Anisotropic two-photon Rabi model with a Kerr term: lowest level of a sector

A doublet (σz = ±1, σ₊ = σ₋† = |↑⟩⟨↓|) couples to an untruncated oscillator a. In units of a's quantum,
H = a†a + σz + 0.2a†²a² + 0.4(a²σ₊ + a†²σ₋) + 0.2(a†²σ₊ + a²σ₋).
Enclose the lowest energy E among the states that H connects to |0,↓⟩ (no quanta).

Bounds are rounded outwards (lower ones down, upper ones up). Gaps, misses and percentage errors come from the printed numbers.

a²σ₊ annihilates |0,↓⟩, and a†²σ₊ and a†²σ₋ alternately generate |0,↓⟩, |2,↑⟩, |4,↓⟩, |6,↑⟩, |8,↓⟩, …. In this chain d(n) = ⟨n|H|n⟩ and β(n) = ⟨n−1|H|n⟩², counting sites from 0.
|4j,↓⟩: d(2j) = 4j − 1 + 0.2(4j)(4j−1) = 3.2j² + 3.2j − 1, β(2j) = 0.16(4j)(4j−1).
|4j+2,↑⟩: d(2j+1) = (4j+2) + 1 + 0.2(4j+2)(4j+1) = 3.2j² + 6.4j + 3.4, β(2j+1) = 0.04(4j+2)(4j+1).
Thus d = −1, 3.4, 5.4, 13, 18.2, 29, 37.4, 51.4, … and β = 0, 0.08, 1.92, 1.2, 8.96, 3.6, 21.12, 7.28, ….

For any weight q > 0, a link can lower the energy by at most qψ(n)² + (β/q)ψ(n−1)², by a completed square. So H ≥ diag R, with R(n) = d(n) − q(n) − β(n+1)/q(n+1) and q(0) = 0. The weights q(2j) = 1.25(4j) and q(2j+1) = 2(4j+2) give
R(2j) = 3.2j² + 3.2j − 1 − 1.25(4j) − 0.02(4j+1) = 3.2j² − 1.88j − 1.02,
R(2j+1) = 3.2j² + 6.4j + 3.4 − 2(4j+2) − 0.128(4j+3) = 3.2j² − 2.112j − 0.984.
So R = −1.02, −0.984, 0.3, 0.104, 8.02, … and E ≥ R(0) = −1.02.

Now keep sites 0 to 3 exact. For the tail, q(2j) = 1.25(4j) and q(2j+1) = 1.25(4j+2) give
R(2j) = 3.2j² + 3.2j − 1 − 1.25(4j) − 0.032(4j+1) = 3.2j² − 1.928j − 1.032,
R(2j+1) = 3.2j² + 6.4j + 3.4 − 1.25(4j+2) − 0.128(4j+3) = 3.2j² + 0.888j + 0.516.
Beyond site 3, R(n) ≥ R(4) = 7.912 ≥ x = −1.0196, so there the pivots of H − x, eliminated inwards by p(n) = d(n) − x − β(n+1)/p(n+1), are at least q(n). From q(4) = 10, rounding down:
p(3): 14.0196 − 8.96/10 → 13.1236
p(2): 6.4196 − 1.2/13.1236 → 6.3281
p(1): 4.4196 − 1.92/6.3281 → 4.1161
p(0): 0.0196 − 0.08/4.1161 → 0.0001
All are positive, so E ≥ −1.0196. The state ψ = (200, −14, 3) has Σψ² = 40205 and Σdψ² = −40000 + 666.4 + 48.6 = −39285, and the links subtract 2(2800√0.08 + 42√1.92) ≥ 1700.3, so ⟨H⟩ ≤ (−39285 − 1700.3)/40205 ≤ −1.0194.

The coupling lowers the level by S = d(0) − E ≈ 0.0194. Each row is a separate certificate, whose pivots keep more digits than the worked ones.
last site kept | lower (pivots) | upper (chain cut there) | gap/S | time
1 | −1.0199 | −1.0181 | 0.093 | 4 ms
2 | −1.019452 | −1.019415 | 0.0019 | 4 ms
3 | −1.0194363 | −1.0194349 | 7.2e-5 | 4 ms
4 | −1.019435597 | −1.019435585 | 6.2e-7 | 4 ms

The bound −1.02 misses by 2.9% of S, of which 83% is ⟨R⟩ − R(0) and 17% the dropped squares. Uncertified, ⟨a†a⟩ ≈ 0.0103 and ⟨σz⟩ ≈ −0.991.

Second-order perturbation theory about site 0 gives −1 − 0.08/4.4 ≈ −1.018182, which is too high by 6.5% of S. Fourth order adds (0.08/4.4²)(0.08/4.4 − 1.92/6.4) ≈ −0.001165, and the sum, −1.019347, is too high by 0.46% of S. Without the odd links (rotating-wave approximation) the lowest level is the unpaired |0,↓⟩, at −1, which is too high by 100% of S.

With the couplings scaled by λ, new round weights, and the miss and S taken from each row's upper bound:
λ | bound from the least R | E | its miss/S
0.25 | −1.001250 | [−1.001141, −1.001140] | 9.6%
0.5 | −1.005000 | [−1.004620, −1.004619] | 8.2%
1.5 | −1.05625 | [−1.04793, −1.04792] | 17%
2 | −1.1280 | [−1.0988, −1.0987] | 30%
3 | −1.800 | [−1.404, −1.403] | 99%